The order of the low levels of two electrons on charges 1, 3/2 and 1 (line, R = 2.5 bohr)

Two electrons move in the continuum around fixed point charges: X(1), X(2) and X(3) lie on a line in that order, with spacing R, where R = 2.5. In atomic units Ĥ = h₁ + h₂ + 1/r₁₂, with h = −∇²/2 − 1/r_X(1) − (3/2)/r_X(2) − 1/r_X(3). Energies omit the Coulomb energy among the centres, 2·(3/2)/2.5 + 1/5 = 1.4. The point group is D∞h, of whose rotations about the z axis only multiples of 45° are used to sort the states. Levels are numbered 1¹Σg⁺, 2¹Σg⁺, … in each sector. How much of their order can be proved?

Bounds are rounded outwards (lower ones down, upper ones up). Gaps come from the printed numbers.

The states of h below −0.28 are counted by the eigenvalues above 1 of its Birman–Schwinger kernel. Expanding that in 1518 Sturmians, with a bound on the rest, shows that eigenvalue number 32 is at most 0.971, so there are only 31: 6×σg + 5×σu + 4×πu + 2×πg + 2×δg + δu + φu. Gaussian orbitals |i⟩ approximate those, and 2×πu + 2×σg + πg + 2×σu + δg more allow for correlation. Bounds on their residuals prove h ≥ Σ eᵢ|i⟩⟨i| − 0.28(1 − P), where P projects on all 43. These are the main ones used below, with their radius about the centre of charge, their mean inverse distance from each kind of centre (which shows where they sit) and their e:

orbital | √⟨r²⟩ | ⟨1/r_X(1)⟩ | ⟨1/r_X(2)⟩ | e
1σg | 1.19 | 0.41 | 1.47 | −1.9344
1σu | 2.57 | 0.65 | 0.46 | −1.3022
2σg | 2.81 | 0.66 | 0.55 | −1.1577
1πu | 2.62 | 0.33 | 0.49 | −0.8992
3σg | 3.5 | 0.32 | 0.40 | −0.7101
1πg | 3.7 | 0.32 | 0.32 | −0.6340
2σu | 4.4 | 0.33 | 0.36 | −0.5979
1δg | 4.2 | 0.24 | 0.29 | −0.5325
4σg | 5.4 | 0.26 | 0.29 | −0.5137

Without repulsion a configuration has its bare energy, the sum of its e. A state with an electron outside P is only known to lie above −1.9344 − 0.28 = −2.2144, a ceiling on every bound from these orbitals. Bazley's projection restores part of the repulsion: by Cauchy–Schwarz, 1/r₁₂ is at least the operator that is (Q r₁₂ Q)⁻¹ on a set Q of configurations and 0 elsewhere, so that replacement lowers every level. Here Q holds all 1849 products, and the true Ĥ in the same space gives upper bounds (41 s). Each gap is relative to the level's distance below the one-electron ion at −1.934.

level | leading configuration (uncertified) | its bare energy | lower | upper | gap
1¹Σg⁺ | (1σg)² 83% | −1.9344 − 1.9344 = −3.8688 | −3.145 | −3.109 | 3.1%
1³Σu⁺ | 1σg 1σu 97% | −1.9344 − 1.3022 = −3.2366 | −2.860 | −2.855 | 0.54%
1¹Σu⁺ | 1σg 1σu 94% | −1.9344 − 1.3022 = −3.2366 | −2.796 | −2.788 | 0.94%
1³Σg⁺ | 1σg 2σg 98% | −1.9344 − 1.1577 = −3.0921 | −2.726 | −2.721 | 0.64%
2¹Σg⁺ | 1σg 2σg 74% | −1.9344 − 1.1577 = −3.0921 | −2.632 | −2.599 | 5.0%
1³Πu | 1σg 1πu 91% | −1.9344 − 0.8992 = −2.8336 | −2.455 | −2.450 | 0.97%
1¹Πu | 1σg 1πu 82% | −1.9344 − 0.8992 = −2.8336 | −2.420 | −2.412 | 1.7%
2³Σg⁺ | 1σg 3σg 87% | −1.9344 − 0.7101 = −2.6445 | −2.347 | −2.342 | 1.2%
3¹Σg⁺ | 1σg 3σg 70% | −1.9344 − 0.7101 = −2.6445 | −2.339 | −2.331 | 2.0%
1³Πg | 1σg 1πg 89% | −1.9344 − 0.6340 = −2.5684 | −2.290 | −2.284 | 1.7%
1¹Πg | 1σg 1πg 87% | −1.9344 − 0.6340 = −2.5684 | −2.289 | −2.283 | 1.7%
2³Σu⁺ | 1σg 2σu 72% | −1.9344 − 0.5979 = −2.5323 | −2.284 | −2.280 | 1.2%
2¹Σu⁺ | 1σg 2σu 60% | −1.9344 − 0.5979 = −2.5323 | −2.270 | −2.264 | 1.8%
4¹Σg⁺ | (1σu)² 58% | −1.3022 − 1.3022 = −2.6044 | −2.261 | −2.254 | 2.2%
3³Σg⁺ | 1σg 4σg 79% | −1.9344 − 0.5137 = −2.4481 | −2.238 | −2.232 | 2.0%
1³Δg | 1σg 1δg 83% | −1.9344 − 0.5325 = −2.4669 | −2.222 | −2.218 | 1.4%
1¹Δg | 1σg 1δg 82% | −1.9344 − 0.5325 = −2.4669 | −2.221 | −2.217 | 1.4%

The same calculation puts every other level at −2.215 or above, so exactly 6·1 + 3·2 + 5·3 + 3·6 = 45 states lie lower, counting each level's spin and spatial degeneracy. The proved order is 1¹Σg⁺ < 1³Σu⁺ < 1¹Σu⁺ < 1³Σg⁺ < 2¹Σg⁺ < 1³Πu < 1¹Πu < 2³Σg⁺ < 3¹Σg⁺ < {1³Πg, 1¹Πg, 2³Σu⁺} < 2¹Σu⁺ < 4¹Σg⁺ < 3³Σg⁺ < {1³Δg, 1¹Δg}, with overlapping enclosures in braces. Repulsion puts 2¹Σu⁺ below 4¹Σg⁺, although 1σg 2σu starts 0.0721 above (1σu)².

Separate Temple–Lehmann bounds with correlated Gaussians narrow 1¹Σg⁺ to [−3.11428963, −3.11428588], 1³Σu⁺ to [−2.85635097, −2.85634652], 1¹Σu⁺ to [−2.78914878, −2.78914233] and 2¹Σg⁺ to [−2.604981, −2.604902].

Where one configuration makes up at least half of both a triplet and a singlet of the same symmetry, the best of these enclosures test Hund's rule. The means are those of the pure configuration in each spin:

configuration | levels | ⟨r₁₂⟩ | ⟨1/r₁₂⟩ | singlet − triplet | lower level
1σg 1σu | 1³Σu⁺, 1¹Σu⁺ | 2.85, 2.46 | 0.402, 0.504 | [0.06719774, 0.06720864] | triplet
1σg 2σg | 1³Σg⁺, 2¹Σg⁺ | 2.90, 2.78 | 0.386, 0.514 | [0.116019, 0.121098] | triplet
1σg 1πu | 1³Πu, 1¹Πu | 2.79, 2.53 | 0.422, 0.513 | [0.030, 0.043] | triplet
1σg 3σg | 2³Σg⁺, 3¹Σg⁺ | 3.46, 3.42 | 0.334, 0.377 | [0.003, 0.016] | triplet
1σg 1πg | 1³Πg, 1¹Πg | 3.68, 3.67 | 0.313, 0.323 | [−0.005, 0.007] | undecided
1σg 2σu | 2³Σu⁺, 2¹Σu⁺ | 4.17, 4.08 | 0.310, 0.368 | [0.010, 0.020] | triplet
1σg 1δg | 1³Δg, 1¹Δg | 4.09, 4.08 | 0.283, 0.288 | [−0.003, 0.005] | undecided